Temple's bound with a proved gap for a 16-site piece of the square lattice in the Hubbard model

The sites, with one orbital each, lie on a square grid:

 1   2   3   4
 5   6   7   8
         9  10  11
            12  13  14
                15  16

The 21 nearest-neighbour bonds are 1–2–3–4, 5–6–7–8, 9–10–11, 12–13–14, 15–16, 1–5, 2–6, 3–7, 4–8, 7–9, 8–10, 10–12, 11–13, 13–15 and 14–16. The Hamiltonian is H = −t Σ hᵢⱼ + U Σ nᵢ↑nᵢ↓, where hᵢⱼ = Σσ (c†ᵢσ cⱼσ + h.c.) hops along a bond. Here t = 1 and U = 2, so energies are in units of t.

With five electrons and total spin 3/2, this finite lattice model has 24,752 multiplets, with energies E₀ ≤ E₁ ≤ …. We bound E₀ from both sides, using only products of the Hamiltonian with vectors.

Bounds are rounded outwards: lower ones (including Temple's ρ) down, and upper ones (the mean energies) up. Differences and percentages come from the printed numbers.

Temple's inequality says that a state with mean energy m and variance σ² gives E₀ ≥ m − σ²/(ρ − m), provided that m < ρ ≤ E₁. It follows from ⟨(H − E₀)(H − ρ)⟩ ≥ 0. A Ritz value for E₁ is an upper bound, so it can't serve as ρ. But the repulsion is positive, so no level Eⱼ falls as U grows, and at U = 0 all are known. The one-electron levels are ±2.8772, ±2.4582, ±1.9246, ±1.3743, ±0.8799, ±0.5036, ±0.2413 and 0 (twice). Listing their occupations from the lowest up, the free quartets begin:

level | occupations | energy
E₀ | 2111 | −11.5115
E₁ | 1211 | −11.0925
E₂ | 21101 | −11.0171
E₃ | 211001 | −10.6408
E₄ | 12101 | −10.5981
E₅ | 1121 | −10.5589

The free E₁ gives ρ = −11.093, but at U = 2 the best trial state has m = −11.10532405, which leaves little room. So start from E₃ ≥ −10.641 and raise U in steps, with the start and the steps planned from the numerical low spectrum up to the final U. Eⱼ ≥ x means that at most j levels lie below x, so finding i of them in a window under x leaves at most j − i below the window, there and at all larger U. Residuals verify each value to 10⁻⁴ (0.2 s in all, without the planning).

U | known | eigenvalues found below that | conclusion
1.6 | E₃ ≥ −10.641 | −10.6486 | E₂ ≥ −10.649
2 | E₂ ≥ −10.649 | −10.6930 | E₁ ≥ −10.694

So ρ = −10.694 is valid at U = 2, whereas such a chain from E₂ is estimated to end near −11.03. The trial states are Lanczos vectors grown from the free ground quartet, which has Σ⟨nᵢ↑nᵢ↓⟩ = 0.0053 + 0.0183 + 0.0291 + 0.0123 + 0.0061 + 0.0221 + 0.0504 + 0.0310 + 0.0104 + 0.0480 + 2×0.0067 + 0.0122 + 2×0.0018 + 0.0010 = 0.2632, and so m ≈ −11.5115 + 2×0.2632. The tridiagonal matrix begins with −10.99, −3.44, −3.98, −4.61, −4.61 on its diagonal and 0.88, 2.52, 2.77, 3.13 beside it. Lehmann's bound is Temple's for the vector of the same Krylov space that makes it highest. Widths are shares of the 0.120 that m gains in all.

Lanczos steps | m ≥ E₀ | σ² | ρ − m | Temple | width | Lehmann | width
0 | −10.985 | 0.775 | 0.291 | −13.65 | 2221% | −13.65 | 2221%
1 | −11.086 | 0.0831 | 0.392 | −11.30 | 178% | −11.28 | 162%
2 | −11.100 | 0.0159 | 0.406 | −11.140 | 33% | −11.132 | 27%
3 | −11.1030 | 0.00557 | 0.4090 | −11.117 | 12% | −11.1123 | 7.8%
4 | −11.1042 | 0.00239 | 0.4102 | −11.1101 | 4.9% | −11.1077 | 2.9%
6 | −11.10497 | 0.000671 | 0.41097 | −11.1067 | 1.4% | −11.10567 | 0.58%
8 | −11.105196 | 0.000283 | 0.411196 | −11.10589 | 0.58% | −11.10540 | 0.17%
10 | −11.105278 | 0.000121 | 0.411278 | −11.10558 | 0.25% | −11.105343 | 0.054%
12 | −11.105311 | 0.000051 | 0.411311 | −11.10544 | 0.11% | −11.105331 | 0.017%
15 | −11.10532405 | 0.0000074 | 0.41132405 | −11.105343 | 0.016% | −11.105328 | 0.0033%

Taking E₀ ≈ −11.10532405, after one step the upper bound is off by 0.019 and Temple's by 0.19. The inequality allows the admixed states to sit at ρ, 0.411 above E₀, while their typical excitation energy σ²/(m − E₀) is 0.0831/0.019 ≈ 4.4. Temple's last bound is −11.105343, and Lehmann's best gives −11.105328 ≤ E₀ ≤ −11.10532405. This quartet is nondegenerate, with the next at least 0.41132405 higher.